Exactly solvable pieces for the spin-1 Heisenberg model on the kagome lattice with bonds across the hexagons, J = (1/2, 1)

Spins 1 sit on the infinite kagome lattice with bonds across the hexagons. Its 2D cell has three sites (A1 to A3), and A2(0,1) is A2 shifted by (0,1) cells. Each cell's nine bonds form two symmetry classes:
class 1, J₁ = 1/2: A1–A2, A1–A2(0,1), A1–A3, A1–A3(−1,1), A2–A3, A2–A3(−1,0) (making a connected net)
class 2, J₂ = 1: A1–A1(1,0), A2–A2(1,−1), A3–A3(0,1) (diameters of the hexagons, making chains)
H = Σ J Sᵢ·Sⱼ counts each bond once, with ħ = 1. Bound the ground-state energy per site, e.

Decimal bounds are rounded outwards (lower ones down, upper ones up). Gaps and percentages come from the printed numbers.

Let cₖ be the mean of ⟨S·S⟩ over class k. The classes have 2 and 1 bonds per site, so e = c₁ + c₂. An operator inequality on a small piece, averaged over its symmetry copies, constrains c₁ and c₂ in any state. Minimizing e under such constraints gives a lower bound. A piece's sites are numbered as listed, and a sum of spins shares its letter with its quantum number.

Single bonds allow −2 ≤ c₁, c₂ ≤ 1, so e ≥ −4, with the optimum c = (−2, −2).

Stars.
(a) On the four-arm star {A1, A2, A3, A1(1,0), A1(−1,0)}, K = S₂+S₃+S₄+S₅ and T = S₁+K give S₁·K = (1/2)T(T+1) − (1/2)K(K+1) − 1, with minimum −5 at (K, T) = (4, 3) (next −4 at (3, 2), then −3 at (2, 1)). Its bonds 1–2, 1–3 (class 1) and 1–4, 1–5 (class 2) give 2c₁ + 2c₂ ≥ −5, which the last optimum's −8 violates.
By (a), e = (1/2)(2c₁ + 2c₂) ≥ −5/2, now at c = (−1, −3/2).

Simplices.
(b) On the triangle {A1, A2, A3}, T = S₁+S₂+S₃ gives S₁·S₂ + S₁·S₃ + S₂·S₃ = (1/2)T(T+1) − 3, with minimum −3 at T = 0 (next −2 at 1, then 0 at 2). Its three bonds of class 1 give 3c₁ ≥ −3, which the last optimum's −3 just meets.
They gain nothing, as c = (−1, −3/2) still satisfies the one inequality kept for these pieces.

Complete multipartite pieces.
(c) On the square {A1, A2(1,0), A1(1,0), A2(0,1)} (opposite corners first), K = S₁+S₂, L = S₃+S₄ and T = K+L give K·L = (1/2)T(T+1) − (1/2)L(L+1) − (1/2)K(K+1), with minimum −6 at (K, L, T) = (2, 2, 0) (next −5 at (2, 2, 1)). Its bonds 1–4, 2–3 (class 1) and 1–3, 2–4 (class 2) give 2c₁ + 2c₂ ≥ −6, which the last optimum's −5 satisfies.
They gain nothing, as c = (−1, −3/2) still satisfies all 3 inequalities kept for these pieces. The others are 3c₁ + c₂ ≥ −6, from equal weights on the square {A1, A2(1,0), A3, A1(1,0)} (opposite corners first); and 4c₁ + 2c₂ ≥ −8, from equal weights on the complete bipartite graph of 2 + 3 sites {A1, A2(1,0), A3, A1(1,0), A2(0,1)}.

Pieces with weighted inner bonds.
(d) On the 5-site piece {A1, A1(1,0), A1(−1,0), A2, A3}, K = S₄+S₅, L = S₂+S₃+K and T = S₁+L give 2S₁·L + S₄·S₅ = T(T+1) − L(L+1) + (1/2)K(K+1) − 4, with minimum −9 at (K, L, T) = (1, 3, 2) and (2, 4, 3) (next −8 at (0, 2, 1)). Its bonds 1–4, 1–5, 4–5 (class 1) and 1–2, 1–3 (class 2), counted with their weights, give 5c₁ + 4c₂ ≥ −9, which the last optimum's −11 violates.
The new optimum also rests on a piece of an earlier kind.
(e) On the two-arm star {A1, A1(1,0), A1(−1,0)}, K = S₂+S₃ and T = S₁+K give S₁·K = (1/2)T(T+1) − (1/2)K(K+1) − 1, with minimum −3 at (K, T) = (2, 1) (next −2 at (1, 0), then −1 at (1, 1) and (2, 2)). Its two bonds of class 2 give 2c₂ ≥ −3, which the last optimum's −3 just meets.
By (e) and (d), e = (1/10)(2c₂) + (1/5)(5c₁ + 4c₂) ≥ −3/10 − 9/5 = −21/10, now at c = (−3/5, −3/2).

Trial states give upper bounds.
Point the spins in a plane, with A1 at 0°, A2 at 120°, A3 at 240°, and turn them by 240° and 120° per cell along the two axes. Then c₁ = cos 120° and c₂ = cos 120°, so e ≤ −1.
Put A3 down and A1 and A2 up, reversing with each step along the second axis. Then 4 of 6 and 2 of 3 bonds are antiparallel, so c = (−1/3, −1/3) and e ≤ −2/3 < −0.6666.
On each antiparallel bond, with i up and j down, now apply exp(−2iθ SˣᵢSʸⱼ), and write s = sin θ, u = cos θ. These gates commute, and a partner of spin S shortens a site's mean spin by u^(2S). Summing 2S over a site's partners gives m = 4 (A1) and 10 (A2, A3). With g = uᵐ⁻¹, a gated bond's ⟨S·S⟩ is multiplied by gᵢgⱼ + s(gᵢ + gⱼ), and any other's by u^(2S) for each partner that its ends don't share:
  c₁ = (1/3)u¹⁰ − (1/3)u¹² − (1/3)u¹⁸ − (1/3)su³ − su⁹
  c₂ = (1/3)u⁸ − (2/3)u¹⁸ − (4/3)su⁹
At s = 0.15, c ≈ (−0.4486, −0.4194) and e ≤ −0.8680.

Each row keeps the pieces above it, except in the last column. Gaps run from the exact fractions above to the −1 of the coplanar state, relative to its magnitude.
pieces added | inequalities kept for these pieces (the strongest for each left side) | e ≥ | gap | e ≥ from these and single bonds
single bonds | 4 | −4.0000 | 300% | −4.0000
stars | 6 | −2.5000 | 150% | −2.5000
simplices | 1 | −2.5000 | 150% | −3.0000
complete multipartite pieces | 3 | −2.5000 | 150% | −3.0000
pieces with weighted inner bonds | 14 | −2.1000 | 110% | −2.2000
The last column also rests on:
  for simplices, e = c₂ + (1/3)(3c₁) ≥ −2 − 1 = −3
  for complete multipartite pieces, e = (1/2)(2c₁ + 2c₂) ≥ −3
  for pieces with weighted inner bonds, e = (1/5)c₂ + (1/5)(5c₁ + 4c₂) ≥ −2/5 − 9/5 = −11/5
Of the inequalities kept in all rows together, 17 aren't printed above, as no bound in the table needs them.

So −2.1000 ≤ e ≤ −1.0000. The coplanar state, with c = (−1/2, −1/2), leaves slack 2 in (e) and 9/2 in (d). Multiplied by 1/10 and 1/5, that is 18% and 82% of the gap of 11/10. With e ≤ −1, single bonds and the lettered inequalities force −1.000 ≤ c₁ ≤ 0.500; −1.500 ≤ c₂ ≤ 0.000.

Varying J₁ alone also uses:
  10c₁ ≥ −8, from weights 2 (1–2, 1–3, 1–4, 1–5) and 1 (2–3, 4–5) on the bow tie {A1, A2, A3, A2(0,1), A3(−1,1)}
  10c₁ + 4c₂ ≥ −12, from weights 2 (1–2, 1–3, 1–4, 1–5, 1–6, 1–7) and 1 (4–5, 6–7) on the 7-site piece {A1, A1(1,0), A1(−1,0), A2, A3, A2(0,1), A3(−1,1)}
The bound is then a broken line:
J₁ | optimal c | e ≥
0 to 5/4 | (−3/5, −3/2) | −3/2 − (6/5)J₁
5/4 to 2 | (−4/5, −1) | −1 − (8/5)J₁